The binding threshold of a well with an algebraic tail in three dimensions

(a) A particle in three dimensions has H = −∇² + V with V = gP and P = −1/(1 + r²)² + 2/(1 + r²)³ (ħ²/2m = 1). Enclose the coupling g* > 0 above which it has a negative level with angular momentum ℓ = 1.
(b) As in (a), with ℓ = 2.
(c) As in (a), with ℓ = 3.

Bounds are rounded outwards (lower ones down, upper ones up). Gaps and percentages come from the rounded numbers as printed.

(a) Writing ψ = rYf(r), with Y a spherical harmonic, makes f a radial function in 5 dimensions, with ∇²f = f″ + 4f′/r and weight r⁴. Put y = 1/(1 + r²) ∈ (0, 1], so that y′ = −2ry², r² = 1/y − 1 and P = 2y³ − y². For real W(r), integrating ‖f′ + Wf‖² by parts gives H = A†A + U, with A = d/dr + W and U = V + div W − W², where div W = W′ + 4W/r. As A†A ≥ 0, H ≥ inf U, and a number lies under U if the difference can be written with no negative term. If U ≥ 0 at some g, nothing binds there or at any smaller g.

At g = 24, W = 2ry has
  div W = 6y + 4y² and W² = 4y − 4y²
  U = 2y − 16y² + 48y³ = 48y(y − 1/6)² + 2y/3 ≥ 0
so g* ≥ 24.

At g = 45, W = r(3y − 7y²) has
  div W = 9y − y² − 28y³ and W² = 9y − 51y² + 91y³ − 49y⁴
  U = 5y² − 29y³ + 49y⁴ = 49y²(y − 29/98)² + 139y²/196 ≥ 0
so g* ≥ 45.

At g = 47, W = r(3y − 13y²/2 − 3y³) has
  div W = 9y − y²/2 − 23y³ − 18y⁴ and W² = 9y − 48y² + 253y³/4 + 59y⁴/4 − 30y⁵ − 9y⁶
  U = y²/2 + 31y³/4 − 131y⁴/4 + 30y⁵ + 9y⁶ = y²(y − 1/2)²(2 + 39y + 9y²) + 2y⁴ ≥ 0
so g* ≥ 47.

Take f = (1 − 4y/3)φ with φ = y^(3/2). Averaging over the normalized φ², ⟨yⁿ⁺¹⟩/⟨yⁿ⟩ = (2n + 1)/(2(n + 3)), so ⟨y⟩ = 1/6, ⟨y²⟩ = 1/16, ⟨y³⟩ = 1/32, ⟨y⁴⟩ = 7/384 and ⟨y⁵⟩ = 3/256. Then
  kinetic = ⟨9y − 49y² + 760y³/9 − 400y⁴/9⟩ = 3/2 − 49/16 + 95/36 − 175/216 = 115/432
  potential/g = ⟨−y² + 14y³/3 − 64y⁴/9 + 32y⁵/9⟩ = −1/16 + 7/48 − 7/54 + 1/24 = −1/216
so it binds once g > (115/432)/(1/216) = 115/2, and g* ≤ 115/2 = 57.5.

So 47.0 ≤ g* ≤ 57.5, a gap of 22% of g* itself. Numerically (uncertified) g* ≈ 48.73. On the same scale the lower bounds 24.0, 45.0 and 47.0 miss it by 51%, 7.7% and 3.6%, and the upper by 18%.

(b) Writing ψ = r²Yf(r), with Y a spherical harmonic, makes f a radial function in 7 dimensions, with ∇²f = f″ + 6f′/r and weight r⁶. For real W(r), integrating ‖f′ + Wf‖² by parts gives H = A†A + U, with A = d/dr + W and U = V + div W − W², where div W = W′ + 6W/r.

At g = 73, W = 3ry has
  div W = 15y + 6y² and W² = 9y − 9y²
  U = 6y − 58y² + 146y³ = 146y(y − 29/146)² + 35y/146 ≥ 0
so g* ≥ 73.

At g = 102, W = r(5y − 21y²/2) has
  div W = 25y − 43y²/2 − 42y³ and W² = 25y − 130y² + 861y³/4 − 441y⁴/4
  U = 13y²/2 − 213y³/4 + 441y⁴/4 = (441/4)y²(y − 71/294)² + 55y²/784 ≥ 0
so g* ≥ 102.

Take f = (1 − y)φ with φ = y². Averaging over the normalized φ², ⟨yⁿ⁺¹⟩/⟨yⁿ⟩ = (2n + 1)/(2(n + 4)), so ⟨y⟩ = 1/8, ⟨y²⟩ = 3/80, ⟨y³⟩ = 1/64, ⟨y⁴⟩ = 1/128 and ⟨y⁵⟩ = 9/2048. Then
  kinetic = ⟨16y − 64y² + 84y³ − 36y⁴⟩ = 2 − 12/5 + 21/16 − 9/32 = 101/160
  potential/g = ⟨−y² + 4y³ − 5y⁴ + 2y⁵⟩ = −3/80 + 1/16 − 5/128 + 9/1024 = −27/5120
so it binds once g > (101/160)/(27/5120) = 3232/27, and g* ≤ 3232/27 < 119.8.

So 102.0 ≤ g* ≤ 119.8, a gap of 17% of g* itself. Numerically (uncertified) g* ≈ 105.09. On the same scale the lower bounds 73.0 and 102.0 miss it by 31% and 2.9%, and the upper by 14%.

(c) Writing ψ = r³Yf(r), with Y a spherical harmonic, makes f a radial function in 9 dimensions, with ∇²f = f″ + 8f′/r and weight r⁸. For real W(r), integrating ‖f′ + Wf‖² by parts gives H = A†A + U, with A = d/dr + W and U = V + div W − W², where div W = W′ + 8W/r.

At g = 126, W = 5ry has
  div W = 35y + 10y² and W² = 25y − 25y²
  U = 10y − 91y² + 252y³ = 252y(y − 13/72)² + 257y/144 ≥ 0
so g* ≥ 126.

At g = 177, W = r(7y − 14y²) has
  div W = 49y − 56y² − 56y³ and W² = 49y − 245y² + 392y³ − 196y⁴
  U = 12y² − 94y³ + 196y⁴ = 196y²(y − 47/196)² + 143y²/196 ≥ 0
so g* ≥ 177.

Take f = (1 − y)φ with φ = y^(5/2). Averaging over the normalized φ², ⟨yⁿ⁺¹⟩/⟨yⁿ⟩ = (2n + 1)/(2(n + 5)), so ⟨y⟩ = 1/10, ⟨y²⟩ = 1/40, ⟨y³⟩ = 1/112, ⟨y⁴⟩ = 1/256 and ⟨y⁵⟩ = 1/512. Then
  kinetic = ⟨25y − 95y² + 119y³ − 49y⁴⟩ = 5/2 − 19/8 + 17/16 − 49/256 = 255/256
  potential/g = ⟨−y² + 4y³ − 5y⁴ + 2y⁵⟩ = −1/40 + 1/28 − 5/256 + 1/256 = −11/2240
so it binds once g > (255/256)/(11/2240) = 8925/44, and g* ≤ 8925/44 < 202.9.

So 177.0 ≤ g* ≤ 202.9, a gap of 14% of g* itself. Numerically (uncertified) g* ≈ 182.19. On the same scale the lower bounds 126.0 and 177.0 miss it by 31% and 2.8%, and the upper by 11%.